The fourth ²S level of Fe²³⁺, by projecting the repulsion

Fe²³⁺ has three electrons around a clamped point nucleus of charge Z = 26. In the continuum, H = Σᵢ(pᵢ²/2 − 26/rᵢ) + Σᵢ<ⱼ 1/rᵢⱼ hartree. The sector ²S has spin 1/2, L = 0 and even parity, with multiplets at E₁ ≤ E₂ ≤ …. Enclose E₄.

Bounds and ranges are rounded outwards (lower ends down, upper ends up), with the blocks' levels rounded down. The shares kept and each step's gap come from the printed numbers.

Without repulsion the orbitals lie at −338/n², and ²S begins with 1s²2s at −760.5; 1s²3s at −713.556; 1s²4s at −697.125; 1s²5s at −689.52; 1s²6s at −685.389. So E₄ ≥ −689.52. As Z → ∞ the fourth level becomes 1s²5s. The hydrogenic Slater integrals of 1s²5s, in units of Z, are F⁰ = 5/8 for 1s²; F⁰ = 756167/20155392, G⁰ = 0.001177 for 1s5s.

For a projector P on pair functions, Cauchy–Schwarz gives 1/r₁₂ ≥ P(P r₁₂ P)⁻¹P (Bazley). With a single function this replaces ⟨1/r₁₂⟩ by 1/⟨r₁₂⟩. At Z = 26 the three pairs of 1s²5s ²S are:
pair | number | ⟨1/r₁₂⟩ | ⟨r₁₂⟩ | share kept
1s² ¹S | 1 | F⁰ = 16.25 | 0.08413 | 73%
1s5s ³S | 3/2 | F⁰ − G⁰ = 0.9448 | 1.444 | 73%
1s5s ¹S | 1/2 | F⁰ + G⁰ = 1.006 | 1.444 | 69%
Summed over pairs, that keeps 13.3 of a repulsion of 18.2.

Let P cover all pairs from 1s–5s, so that an electron outside this set feels no repulsion. Lower all omitted orbitals of each l to the first of them, written for instance ≥6s (Fox). This comparison Hamiltonian splits into blocks. The inner block, with all three in the set, has 40 states, starting at −739.250, −696.895, −682.283 and −675.602. The others have infinitely degenerate levels. Here are the lowest few, one for each symmetry of the core, which is named by its largest component:
1s² ¹S + ≥6s: −663.600 − 338/36 ≥ −672.989
1s + ≥2p, ≥2p: −338.000 − 338/4 − 338/4 ≥ −507.000
No such block undercuts −675.602, so E₄ ≥ −675.602.

Next we add hydrogenic shells or compact orbitals r^(l+j) exp(−52r), j = 0, 1, …, whose one-electron levels are also replaced by lower bounds. Compact (1,1) means one s and one p in all. At each step E₄ lies above the lesser of the two block columns, and below full CI in the same orbitals, all verified in interval arithmetic. Gaps are relative to 17.969, the best CI energy's rise above −689.52, and times leave out the integrals and the other moves.
step | added | states | inner block's fourth level | lowest other block | CI | gap | seconds | other moves tried, and their gaps
1 | 1s–5s | 40 | −675.602 | ¹S + ≥6s at −672.989 | −671.209 | 24% | 0.05 | –
2 | compact (1,1) | 76 | −672.934 | ¹S + ≥6s at −670.339 | −671.262 | 9.3% | 0.03 | 6s: 23%
3 | compact (2,2,1) | 151 | −672.415 | ¹S + ≥6s at −669.846 | −671.311 | 6.1% | 0.04 | 6s: 7.9%
4 | 6s | 212 | −672.324 | ¹S + ≥7s at −667.355 | −671.467 | 4.8% | 0.07 | compact (3,3,2,1): 5.0%; 2p: 6.1%
5 | compact (3,3,2,1) | 400 | −672.132 | ¹S + ≥7s at −667.198 | −671.484 | 3.6% | 0.3 | 7s: 4.4%; 2p: 4.7%
6 | compact (5,4,3,2) | 875 | −671.994 | ¹S + ≥7s at −667.115 | −671.504 | 2.7% | 0.2 | 7s: 3.3%; 2p: 3.6%
7 | compact (7,6,5,4,3) | 2706 | −671.859 | ¹S + ≥7s at −667.020 | −671.521 | 1.9% | 0.4 | 7s: 2.4%; 2p: 2.7%
8 | 7s | 2974 | −671.837 | ¹S + ≥8s at −665.404 | −671.540 | 1.7% | 0.5 | 2p: 1.9%
9 | 8s | 3270 | −671.827 | ¹S + ≥9s at −664.295 | −671.547 | 1.6% | 0.4 | 2p: 1.6%
10 | 9s | 3596 | −671.822 | ¹S + ≥10s at −663.502 | −671.551 | 1.5% | 0.9 | 2p: 1.5%
Thus −671.822 ≤ E₄ ≤ −671.551, from step 10.

These diagnostics are uncertified, and use unrounded values. The last CI state's repulsion of 17.8 comes mainly from the pair symmetries below. The fourth column is the share that the projection misses in each step's own CI state. The last is how far the fourth inner level, whichever state that then is, falls if this symmetry's repulsion is dropped.
symmetry | pairs | repulsion | missed at steps 1–10 | fall
¹S | 1.50 | 16.4 | 24%, 6.6%, 3.7%, 3.5%, 2.5%, 2.0%, 1.3%, 1.3%, 1.3%, 1.3% | 16.3
³S | 1.50 | 1.35 | 27%, 18%, 12%, 6.2%, 3.9%, 1.9%, 1.1%, 0.73%, 0.60%, 0.54% | 1.33
In all 0.22 is missed, 97% of it in ¹S pairs, against a last gap of 0.271. Traces aside, the CI state (in brackets, the inner block's) has 3.000 (3.000) s electrons, and in unscreened orbitals it includes 94.6% (95.0%) 1s²5s, 3.2% (2.6%) 1s²6s and 1.4% (1.2%) 1s²4s.

The ²S continuum starts at the lowest ¹S level of Fe²⁴⁺, which a separate calculation puts in [−659.91, −659.90]. So E₄ is bound by 11.64 to 11.93 hartree (316.7 to 324.7 eV). Step 10's other eigenvalues put E₁ in [−734.564, −734.313], E₂ in [−692.835, −692.579] and E₃ in [−678.435, −678.175]. With the inner block's next level in place of its fourth, the lower bound on E₅ first clears −671.551 at step 2, with −670.339, and reaches −668.249 at step 10, which proves E₅ − E₄ ≥ 3.302.

Beyond first order, Δ = E₄ + (51/50)Z² − 0.69886Z lies in [−0.473, −0.201]. Projection and CI at other charges give:
Si¹¹⁺, Z = 14 (1s–9s + 25 compact): E₄ in [−190.485, −190.343], Δ in [−0.350, −0.207]
Ar¹⁵⁺, Z = 18 (1s–9s + 25 compact): E₄ in [−318.292, −318.105], Δ in [−0.392, −0.204]